16 spin-polarized fermions on Haldane's sphere at 2l = 20 with Gaussian repulsion in the n = 1 level

N = 16 spin-polarized fermions share the 21 orbitals of one Landau level on a sphere, a finite shell with l = 10. That is the value 2l = (5/4) N of the conjugate Laughlin ν = 4/5 state. With n_m the number of pairs of angular momentum 2l − m (m odd), and Haldane's pseudopotentials V_m as coefficients,
H = 0.144 n₁ + 0.076 n₃ + 0.025 n₅ + 0.006 n₇ + 0.001 n₉.
These are the rounded values for exp(−r²/2) in the n = 1 Landau level, with r the chord in magnetic lengths ℓ and radius √9. There is no neutralizing background. Bound the ground-state energy E.

Bounds are rounded outwards (lower ones down, upper ones up), and the certificate's constant down. Gaps come from the printed numbers, and the shares of the excess are rounded to sum to 100%.

The 10 numbers n_m ≥ 0 sum to 120. Spread evenly over the pair states they give 5.278, the mean energy of all 20,349 states. The occupations 011111111000111111110 of the L_z orbitals give E ≤ 5.052. An unrestricted determinant (0.1 s) gives E ≤ 5.012. The best vector in 649 occupation states (0.1 s) gives E ≤ 4.954. Gaps to the best upper bound are given as shares of the 0.324 gained below that mean.

Minimizing ⟨H⟩ over mean n_m, under conditions that every state obeys, bounds E from below. The rank-k density multipole has the square G_k = 16 + 2 Σ R_k(m) n_m ≥ 0, where the 6j symbol in R_k(m) = 21(−1)^m{10 10 20−m; 10 10 k} makes it a polynomial in x = (20 − m)(21 − m)/220 − 1: R₁ = x, R₂ = (660 x² + 3 x − 220)/437. The five holes form h_m = n_m − (11/21) w_m ≥ 0 pairs in a channel of w_m states, so n₁ ≥ 143/7, n₃ ≥ 55/3, n₅ ≥ 341/21 and so on.
With G₁ alone, the minimum 1.637 has n₅ ≈ 48.28 and n₇ ≈ 71.72, where R₁ ≈ 0.091, −0.173 and G₁ = 0. Dually, with rounded multipliers, every V_m ≥ 0.0184 + 0.0721 R₁, and Σ R_k n_m ≥ −8, so E ≥ 120·0.0184 − 8·0.0721 ≥ 1.631.
With G₁ and G₂ alone, the minimum 4.158 has n₁ ≈ 15.30, n₅ ≈ 78.22 and n₁₉ ≈ 26.48, where R₂ ≈ 0.300, −0.490, 0.973 and G₁ = G₂ = 0. Dually, again with rounded multipliers, every V_m ≥ 0.0460 + 0.1085 R₁ + 0.0632 R₂, so E ≥ 120·0.0460 − 8·0.1717 ≥ 4.146.
With G₁, …, G₃ alone, the minimum 4.626 has n₁ ≈ 27.33, n₅ ≈ 12.97, n₇ ≈ 61.00 and n₁₉ ≈ 18.69, where R₃ ≈ −0.113, −0.148, 0.241, −0.945 and G₁ = G₂ = G₃ = 0.
With G₁, …, G₅ alone, the minimum 4.652 has n₁ ≈ 25.11, n₅ ≈ 33.07, n₇ ≈ 35.05, n₁₅ ≈ 25.58 and n₁₇ ≈ 1.19, where R₅ ≈ −0.471, 0.210, −0.266, 0.258, −0.308 and G₁ = G₂ = G₃ = G₅ = 0.
Each row gives the bound, and the multipole that its minimum violates most, both from unrounded n_m.
conditions | E ≥ | gap | worst multipole | time
G_k, k ≤ 1 | 1.637 | 1024% | G₂ = −97 | <1 ms
G_k, k ≤ 2 | 4.158 | 246% | G₇ = −76 | <1 ms
G_k, k ≤ 3 | 4.626 | 101% | G₅ = −69 | <1 ms
G_k, k ≤ 4 | 4.626 | 101% | G₅ = −69 | <1 ms
G_k, k ≤ 5 | 4.652 | 93% | G₆ = −54 | 1 ms
G_k, k ≤ 6 | 4.701 | 78% | G₇ = −56 | 2 ms
G_k, k ≤ 8 | 4.834 | 37% | G₁₁ = −15 | 2 ms
G_k, k ≤ 10 | 4.834 | 37% | G₁₁ = −15 | 2 ms
G_k, k ≤ 12 | 4.836 | 36% | G₁₃ = −3.1 | 3 ms
G_k, k ≤ 16 | 4.841 | 35% | all ≥ 0 | 4 ms
all G_k, holes | 4.922 | 9.9% | all ≥ 0 | 6 ms
Onsager's choice, subtracting the potential's own multipole expansion, gives 4.782 (gap 53%).

A rounded certificate for the full linear program subtracts
0.03536 G₁ + 0.01877 G₂ + 0.00159 G₅ + 0.04648 h₁ + 0.02137 h₃ + 0.00385 h₉ + 0.00439 h₁₁ + 0.00266 h₁₃ + 0.00079 h₁₅
from H, leaving the constant 0.565309 and pair energies ≥ 0.036300. So E ≥ 120·0.036300 + 0.565309 ≥ 4.921. The best trial state's excess of 0.033 over that sits, by unrounded values, in G₂ (42%), G₅ (24%), h₉ (14%), h₁₁ (10%) and h₁₃ (5%), with the other 5% in smaller terms. The unrounded certificate, which isn't printed, proves the stronger 4.922.

For cubic O, O†O + OO† has no three-body part, so it constrains the n_m too. Its positivity for O = a†a†a† (T1: 25 blocks up to 4×4, 50 ms) leaves the bound as it is. Adding O = a†a†a (T2: 29 blocks up to 10×10, 0.1 s) gives 4.942 (gap 3.7%). In all, 4.942 ≤ E ≤ 4.954, with the lower bound from the run with T2, whose own certificate isn't printed.

The mean n_m at each optimum, and the structure factor from all the unrounded n_m (uncertified):
m | x | spread evenly | linear program | + T1, T2 | best trial
1 | 0.73 | 22.29 | 20.43 | 20.43 | 20.43
3 | 0.39 | 20.00 | 18.33 | 18.33 | 18.35
5 | 0.09 | 17.71 | 18.02 | 19.47 | 20.25
7 | −0.17 | 15.43 | 20.83 | 18.00 | 16.37
9 | −0.40 | 13.14 | 12.05 | 12.98 | 13.25
11 | −0.59 | 10.86 | 9.95 | 10.10 | 10.70
13 | −0.75 | 8.57 | 7.86 | 8.04 | 8.40
15 | −0.86 | 6.29 | 5.76 | 6.28 | 6.29
17 | −0.95 | 4.00 | 4.09 | 4.39 | 4.15
19 | −0.99 | 1.71 | 2.69 | 1.97 | 1.82
G_k/16 for k = 1, …, 12, linear program: 0, 0, 0.31, 0.78, 0, 0.22, 0.38, 0.53, 0.11, 0.26, 0.42, 0.46.
+ T1, T2: 0.00, 0.03, 0.30, 0.65, 0.19, 0.18, 0.33, 0.38, 0.33, 0.32, 0.33, 0.27.
Best trial: 0.00, 0.05, 0.32, 0.54, 0.31, 0.20, 0.24, 0.36, 0.41, 0.36, 0.27, 0.20.

Adding ⟨H⟩ ≤ 4.954 and extremizing each quantity proves that every ground state has 20.42 ≤ ⟨n₁⟩ ≤ 20.63, 18.33 ≤ ⟨n₃⟩ ≤ 18.80, 6.88 ≤ ⟨G₄⟩ ≤ 12.71 and G₁ ≤ 0.350. As L(L + 1) = 110 G₁, its angular momentum is L ≤ 5, out of a possible 40.